Single positivity conditions for spinless fermions on a graph of six sites and ten bonds

The c are fermion operators, and n = c†c. There are N particles. Enclose the lowest eigenvalue E₀ of
  H = 4n₁n₂ + 4n₂n₃ + 4n₂n₄ + 4n₂n₅ + 4n₃n₄ + 4n₃n₅ + 4n₃n₆ + 4n₄n₅ + 4n₄n₆ + 4n₅n₆ + (c†₁c₂ + c†₂c₃ + c†₂c₄ + c†₂c₅ + c†₃c₄ + c†₃c₅ + c†₃c₆ + c†₄c₅ + c†₄c₆ + c†₅c₆ + h.c.); N = 3

Bounds are rounded outwards (lower ones down, upper ones up). Percentages come from the rounded numbers as printed.

H is unchanged by complex conjugation and the site permutations (3 4 5) and (3 4). Average the ground state over the group that these generate, and write ≃ between operators that then have equal means. Then H ≃ 2c†₁c₂ + 6c†₂c₃ + 6c†₃c₄ + 6c†₃c₆ + 4n₁n₂ + 12n₂n₃ + 12n₃n₄ + 12n₃n₆. The aim is to write this as a constant plus positive multiples of operators P with ⟨P⟩ ≥ 0. Below, |A|² is A†A. The standard conditions D, Q and G are A†A for A made of cc, c†c† and c†c, while T1 and T2 are A†A + AA† for ccc and c†cc.

With inequalities on single sites and bonds, the operators are
  P₁ = n₁n₂ (D)
  P₂ = (1 − n₁)(1 − n₂) = 1 − n₁ − n₂ + n₁n₂ (Q)
  P₃ = |n₁(1 − n₂) + c†₁c₂|² = n₁ + n₂ − 2n₁n₂ + (c†₁c₂ + h.c.) ≃ n₁ + n₂ + 2c†₁c₂ − 2n₁n₂
  P₄ = n₂n₃ (D)
  P₅ = (1 − n₂)(1 − n₃) = 1 − n₂ − n₃ + n₂n₃ (Q)
  P₆ = |n₂(1 − n₃) + c†₂c₃|² = n₂ + n₃ − 2n₂n₃ + (c†₂c₃ + h.c.) ≃ n₂ + n₃ + 2c†₂c₃ − 2n₂n₃
  P₇ = n₃n₄ (D)
  P₈ = (1 − n₃)(1 − n₄) = 1 − n₃ − n₄ + n₃n₄ ≃ 1 − 2n₃ + n₃n₄ (Q)
  P₉ = |n₃(1 − n₄) + c†₃c₄|² = n₃ + n₄ − 2n₃n₄ + (c†₃c₄ + h.c.) ≃ 2n₃ + 2c†₃c₄ − 2n₃n₄
  P₁₀ = n₃n₆ (D)
  P₁₁ = (1 − n₃)(1 − n₆) = 1 − n₃ − n₆ + n₃n₆ (Q)
  P₁₂ = |n₃(1 − n₆) + c†₃c₆|² = n₃ + n₆ − 2n₃n₆ + (c†₃c₆ + h.c.) ≃ n₃ + n₆ + 2c†₃c₆ − 2n₃n₆
Then H ≃ 5P₁ + P₂ + P₃ + 15P₄ + 3P₅ + 3P₆ + 15P₇ + 3P₈ + 3P₉ + 15P₁₀ + 3P₁₁ + 3P₁₂ − 10, so E₀ ≥ −10.

Allowing triangles and tetrahedra too, the new operators are
  P₁₃ = Σn − 3 ≃ −3 + n₁ + n₂ + 3n₃ + n₆ (mean 0)
  P₁₄ = |n₁(1 − n₂) + 2c†₁c₂|² = n₁ + 4n₂ − 5n₁n₂ + (2c†₁c₂ + h.c.) ≃ n₁ + 4n₂ + 4c†₁c₂ − 5n₁n₂
  P₁₅ = n₂n₃n₄ + (1 − n₂)(1 − n₃)(1 − n₄) = 1 − n₂ − n₃ − n₄ + n₂n₃ + n₂n₄ + n₃n₄ ≃ 1 − n₂ − 2n₃ + 2n₂n₃ + n₃n₄ (T1)
  P₁₆ = |2c₂ + c₃ + c₄ + c₅|² = 4n₂ + n₃ + n₄ + n₅ + (2c†₂c₃ + 2c†₂c₄ + 2c†₂c₅ + c†₃c₄ + c†₃c₅ + c†₄c₅ + h.c.) ≃ 4n₂ + 3n₃ + 12c†₂c₃ + 6c†₃c₄
  P₁₇ = (n₂ + n₃ + n₄ + n₅ − 1)(n₂ + n₃ + n₄ + n₅ − 2) = 2 − 2n₂ − 2n₃ − 2n₄ − 2n₅ + 2n₂n₃ + 2n₂n₄ + 2n₂n₅ + 2n₃n₄ + 2n₃n₅ + 2n₄n₅ ≃ 2 − 2n₂ − 6n₃ + 6n₂n₃ + 6n₃n₄ (consecutive integers)
  P₁₈ = |c₃ + c₄ + c₅ + c₆|² = n₃ + n₄ + n₅ + n₆ + (c†₃c₄ + c†₃c₅ + c†₃c₆ + c†₄c₅ + c†₄c₆ + c†₅c₆ + h.c.) ≃ 3n₃ + n₆ + 6c†₃c₄ + 6c†₃c₆
  P₁₉ = |c₃ + c₄ + c₅ + 2c₆|² = n₃ + n₄ + n₅ + 4n₆ + (c†₃c₄ + c†₃c₅ + 2c†₃c₆ + c†₄c₅ + 2c†₄c₆ + 2c†₅c₆ + h.c.) ≃ 3n₃ + 4n₆ + 6c†₃c₄ + 12c†₃c₆
  P₂₀ = |c†₃ + c†₄ + c†₅ − 2c†₆|² = 7 − n₃ − n₄ − n₅ − 4n₆ − (c†₃c₄ + c†₃c₅ − 2c†₃c₆ + c†₄c₅ − 2c†₄c₆ − 2c†₅c₆ + h.c.) ≃ 7 − 3n₃ − 4n₆ − 6c†₃c₄ + 12c†₃c₆
  P₂₁ = n₃n₄n₆ + (1 − n₃)(1 − n₄)(1 − n₆) = 1 − n₃ − n₄ − n₆ + n₃n₄ + n₃n₆ + n₄n₆ ≃ 1 − 2n₃ − n₆ + n₃n₄ + 2n₃n₆ (T1)
Then 48H ≃ 12P₁ + 300P₂ + 180P₄ + 276P₁₃ + 24P₁₄ + 108P₁₅ + 24P₁₆ + 30P₁₇ + 28P₁₈ + 3P₁₉ + 7P₂₀ + 288P₂₁ + 23, so E₀ ≥ 23/48 ≥ 0.4791.

For an upper bound, take the state (unnormalized; a ket lists its sites' occupations, and its own creation operators stand in the order of those sites):
  |111000⟩ − |110100⟩ + 4|101100⟩ + 3|101010⟩ − 6|101001⟩ − |100110⟩ + 4|100101⟩ + 2|100011⟩ − |011100⟩ + |011001⟩ − |010101⟩ on sites 1, 2, 3, 4, 5 and 6, with ⟨c†₁c₂⟩ = −14/87, ⟨c†₂c₃⟩ = ⟨c†₂c₄⟩ = ⟨c†₂c₅⟩ = −4/87, ⟨c†₃c₄⟩ = −1/3, ⟨c†₃c₅⟩ = −8/87, ⟨c†₃c₆⟩ = ⟨c†₄c₆⟩ = −23/87, ⟨c†₄c₅⟩ = 20/87, ⟨c†₅c₆⟩ = −22/87, ⟨n₁n₂⟩ = 2/87, ⟨n₂n₃⟩ = ⟨n₂n₄⟩ = 1/29, ⟨n₂n₅⟩ = 0, ⟨n₃n₄⟩ = ⟨n₄n₆⟩ = 17/87, ⟨n₃n₅⟩ = 3/29, ⟨n₃n₆⟩ = 37/87, ⟨n₄n₅⟩ = 1/87, ⟨n₅n₆⟩ = 4/87
This gives 2·(−14/87) + 6·(−4/87) + 2·(−1/3) + 2·(−8/87) + 4·(−23/87) + 2·(20/87) + 2·(−22/87) = −74/29 from the hopping and 4·(2/87) + 8·(1/29) + 8·(17/87) + 4·(3/29) + 4·(37/87) + 4·(1/87) + 4·(4/87) = 124/29 from the interaction. So ⟨H⟩ = 50/29 ≤ 1.7242.

Hence 0.4791 ≤ E₀ ≤ 1.7242, a gap of 49% of the energy that the trial state gains by hopping (2.552). Numerically (uncertified) E₀ ≈ 1.6428, so the lower bound has 93% of the slack.